Lowest level of a dodecomino with attractive walls

· · A · ·
· · B · ·
C D E F ·
G H I J K
· L · · ·

In the union of these 12 unit squares, a particle has the energy ∫|∇ψ|² + ∮αψ², so that ∂ψ/∂n + αψ = 0 on the boundary. Here α = −1.5 on every wall. Bound the lowest eigenvalue λ, in the continuum. How does λ respond to a change of one wall?

Bounds are rounded outwards (lower ones down, upper ones up). Gaps come from the printed bounds.

A constant ψ gives λ ≤ (−1.5×20)/12 = −5/2. Along a straight run of squares, the energy per unit probability is at least the lowest level of an interval with the same length and end coefficients.

direction | runs | length | α at the ends | level ≥
along x | A, B, L | 1 | −1.5, −1.5 | −3.9219
along x | CDEF | 4 | −1.5, −1.5 | −2.2718
along x | GHIJK | 5 | −1.5, −1.5 | −2.2550
along y | ABEI | 4 | −1.5, −1.5 | −2.2718
along y | CG, FJ | 2 | −1.5, −1.5 | −2.6303
along y | DHL | 3 | −1.5, −1.5 | −2.3431
along y | K | 1 | −1.5, −1.5 | −3.9219

No square's two runs are cheaper than L's, so slicing gives λ ≥ −6.265.

From above, try a piecewise bilinear ψ with these corner values:

 ·  · 10 10  ·  ·
 ·  ·  2  2  ·  ·
 0  0  0  0  0  ·
 0  0  0  0  0  0
 0  0  0  0  0  0
 ·  0  0  ·  ·  ·

Summed over A to L, ∫|∇ψ|² = (384 + 24 + 0 + 0 + 0 + 0 + 0 + 0 + 0 + 0 + 0 + 0)/6 = 68 and ∫ψ² = (1488 + 48 + 0 + 0 + 0 + 0 + 0 + 0 + 0 + 0 + 0 + 0)/36 = 128/3. The integral of ψ² is 556/3 where α = −1.5. So λ ≤ −315/64 ≤ −4.921.

Hersch's method gives each shared edge its own number p, and adds p∫ψ² over that edge to the energy on one side and −p∫ψ² on the other, which changes nothing in total. Each square then separates into intervals with these Robin coefficients at their ends (α at walls), and λ is at least the lowest square's level. The table gives each interval's two coefficients and its ground state, with rounded constants and coordinates measured within the square, and adds up the exact levels, each rounded down.

square | x ends: ground state | y ends: ground state | level ≥
A | (−1.5, −1.5): cosh(1.98x − 0.99) | (1.547, −1.5): sinh(1.50y + 2.1) | −3.9219 − 2.2428 = −6.1647
B | (−1.5, −1.5): cosh(1.98x − 0.99) | (2.964, −1.547): sinh(1.50y + 0.56) | −3.9219 − 2.2406 = −6.1625
C | (−1.5, −1.412): cosh(1.94(1−x) − 0.92) | (0.805, −1.5): cosh(1.54y + 0.58) | −3.7809 − 2.3830 = −6.1639
D | (1.412, −1.995): cosh(2.01x + 0.87) | (2.43, −1.5): sinh(1.46y + 0.69) | −4.0304 − 2.1323 = −6.1627
E | (1.995, 1.475): cos(1.62x − 0.89) | (2.097, −2.964): cosh(2.97y + 0.88) | 2.6392 − 8.8014 = −6.1622
F | (−1.475, −1.5): cosh(1.97x − 0.97) | (1.302, −1.5): cosh(1.51y + 1.3) | −3.8805 − 2.2828 = −6.1633
G | (−1.5, −0.771): cosh(1.75(1−x) − 0.47) | (−1.5, −0.805): cosh(1.76(1−y) − 0.49) | −3.0686 − 3.0958 = −6.1644
H | (0.771, −0.196): cos(0.595x − 0.91) | (−1.547, −2.43): cosh(2.55y − 0.70) | 0.3543 − 6.5181 = −6.1638
I | (0.196, −0.751): cosh(0.923x + 0.22) | (−1.5, −2.097): cosh(2.30y − 0.78) | −0.8515 − 5.3103 = −6.1618
J | (0.751, −1.547): cosh(1.59x + 0.51) | (−1.5, −1.302): cosh(1.90(1−y) − 0.84) | −2.5396 − 3.6224 = −6.1620
K | (1.547, −1.5): sinh(1.50x + 2.1) | (−1.5, −1.5): cosh(1.98y − 0.99) | −2.2428 − 3.9219 = −6.1647
L | (−1.5, −1.5): cosh(1.98x − 0.99) | (−1.5, 1.547): sinh(1.50(1−y) + 2.1) | −3.9219 − 2.2428 = −6.1647

Hence λ ≥ −6.1647, set by A, K and L. Subdividing tightens this. Each row below uses the optimal p on its grid for the lower bound, and Rayleigh–Ritz with piecewise biquadratic functions for the upper one. Graded parts grow as 1:3:5:… from both ends.

parts per side | numbers p | functions | lower | upper | gap/(−upper) | time
1 | 14 | 69 | −6.1645 | −6.1478 | 0.27% | 5 ms
2 equal | 76 | 233 | −6.1644 | −6.1611 | 0.054% | 20 ms
4 graded | 344 | 849 | −6.16371 | −6.16307 | 0.010% | 30 ms
8 graded | 1456 | 3233 | −6.163535 | −6.163435 | 0.0016% | 0.1 s
16 graded | 5984 | 12609 | −6.163486 | −6.163464 | 0.00036% | 0.4 s

With a single wall changed, the same two methods give these enclosures of λ, for seven of the 14 walls.

wall | α | lower | upper
right of F | −1.5 → 0 | −6.164 | −6.163
top of A | −1.5 → 0 | −6.074 | −6.072
right of AB | −1.5 → 0 | −6.074 | −6.072
top of K | −1.5 → 0 | −6.164 | −6.163
bottom of G | −1.5 → 0 | −6.164 | −6.163
bottom of IJK | −1.5 → 0 | −6.164 | −6.163
bottom of L | −1.5 → 0 | −6.164 | −6.163